Temple and Lehmann bounds for the attractive Hellmann potential in two dimensions, |m| = 1

In the continuum in two dimensions, H = −½∇² + V(r) in atomic units, with V(r) = −(1 + 4e^(−2r))/r. Bound the lowest level E with |m| = 1, using N-term polynomials in r times r^(3/2) e^(−2.5r) or in r² times r^(3/2) e^(−r²) as reduced radial functions. Errors are relative to the binding energy.

Bounds are rounded outwards (lower ones down, upper ones up), and Temple's parameter ρ is rounded down. Errors and the gap come from the printed numbers.

Temple's bound, E ≥ ⟨H⟩ − σ²/(ρ − ⟨H⟩) with σ² = ⟨H²⟩ − ⟨H⟩², follows from (H − E)(H − ρ) ≥ 0. It needs a ρ above ⟨H⟩ and no higher than the rest of this sector's spectrum. Interval arithmetic shows V + 0.375/r² ≥ −0.2596 − 0.12705/sinh²(1.1r) − 6.517302 sech²(1.1r). That Pöschl–Teller potential, a constant plus ½[α²s(s − 1)/sinh²(αr) − α²b(b + 1) sech²(αr)] with α = 1.1, s = 0.7 and b = 2.82, adds ½[−α²(b − s − 2n)²] to that constant for n nodes. It therefore has its second level at −0.2596 + ½[−(1.1·0.12)²] ≈ −0.2683, so take ρ = −0.27. For reference, node counting gives −1.01068107 < E < −1.01068106. The tables give the N-term Ritz upper bound, that state's variance and Temple bound, and Lehmann's lower bound. Brackets give errors from the middle of the node count's interval.

For u = r^(3/2) e^(−2.5r), Hu/u = 2.75/r − 3.125 − 4e^(−2r)/r. ⟨1/r⟩ = 5/3 ≈ 1.6666667 and ⟨e^(−2r)/r⟩ = 625/1029 ≈ 0.60738581, so ⟨H⟩ ≈ −0.971210. The square is 7.5625/r² − 17.1875/r + 9.765625 − 22e^(−2r)/r² + 25e^(−2r)/r + 16e^(−4r)/r², so ⟨H²⟩ ≈ 31.510417 − 28.645833 + 9.765625 − 46.768707 + 15.184645 + 20.576132 ≈ 1.62228 and σ² ≈ 0.67903. Temple subtracts 0.67903/0.70121 ≈ 0.9684.
With u normalized and ru added, the matrices of 1, H and H² are S ≈ [[1, 0.8], [0.8, 0.8]], H ≈ [[−0.97121, −0.791233], [−0.791233, −0.39499]] and G ≈ [[1.62228, 1.89893], [1.89893, 3.22353]]. From the unrounded entries, Ritz's equation is λ² − 0.587590λ − 1.51519 ≈ 0. Lehmann's bound, the best Temple bound in the span, is the root below ρ of det(G − ρH − λ(H − ρS)), here λ² − 2.38649λ − 6.81107 ≈ 0.
N | Ritz | its σ² | its Temple bound | Lehmann
1 | −0.971 (3.9%) | 0.679 | −1.94 (92%) | −1.94 (92%)
2 | −0.971 (3.9%) | 0.722 | −2.01 (99%) | −1.68 (66%)
3 | −1.0095 (0.12%) | 0.0662 | −1.100 (8.8%) | −1.054 (4.3%)
4 | −1.00979 (0.088%) | 0.0430 | −1.068 (5.7%) | −1.026 (1.5%)
6 | −1.010652 (0.0029%) | 0.00259 | −1.0142 (0.35%) | −1.01140 (0.071%)
8 | −1.0106797 (0.00014%) | 0.000180 | −1.01093 (0.025%) | −1.010725 (0.0043%)
At N = 8 (80 ms), the Ritz state's innermost 1% of probability carries 84% of σ², and its outermost 1% carries 1%. The node count's ρ = −0.141 would take Lehmann's bound to −1.010712 (0.0031%).

For u = r^(3/2) e^(−r²), Hu/u = −1/r + 4 − 2r² − 4e^(−2r)/r. ⟨1/r⟩ = √2 √π/2 ≈ 1.253314, ⟨r²⟩ = 1 and ⟨e^(−2r)/r⟩ ≈ 0.3113591, so ⟨H⟩ ≈ −0.498750. The square is 1/r² − 8/r + 16 + 4r − 16r² + 4r⁴ + 8e^(−2r)/r² − 32e^(−2r)/r + 16r e^(−2r) + 16e^(−4r)/r², so ⟨H²⟩ ≈ 2.0000 − 10.0265 + 16.0000 + 3.7599 − 16.0000 + 6.0000 + 5.5091 − 9.9635 + 2.2272 + 5.0324 ≈ 4.539 and σ² ≈ 4.290. Temple subtracts 4.290/0.2288 ≈ 18.75.
Adding r²u gives S ≈ [[1, 1], [1, 1.5]], H ≈ [[−0.49875, −0.496781], [−0.496781, 0.367107]] and G ≈ [[4.53862, 1.88098], [1.88098, 4.59109]]. From the unrounded entries, Ritz's equation is λ² − 1.22509λ − 0.859772 ≈ 0. Lehmann's is λ² + 13.6801λ − 77.1938 ≈ 0.
N | Ritz | its σ² | its Temple bound | Lehmann
1 | −0.4987 (51%) | 4.290 | −19.3 (1810%) | −19.3 (1810%)
2 | −0.4987 (51%) | 4.299 | −19.3 (1810%) | −18.0 (1680%)
3 | −0.746 (26%) | 4.218 | −9.61 (851%) | −7.21 (613%)
4 | −0.756 (25%) | 4.58 | −10.18 (907%) | −7.06 (599%)
6 | −0.845 (16%) | 4.837 | −9.26 (816%) | −5.35 (429%)
8 | −0.8909 (12%) | 4.937 | −8.85 (776%) | −4.61 (356%)
At N = 8 (1.8 s), the Ritz state's innermost 1% of probability carries 74% of σ², and its outermost 1% carries 1%.

With ρ = −0.27, the tables give at best −1.010725 ≤ E ≤ −1.0106797, a gap of 0.0045%.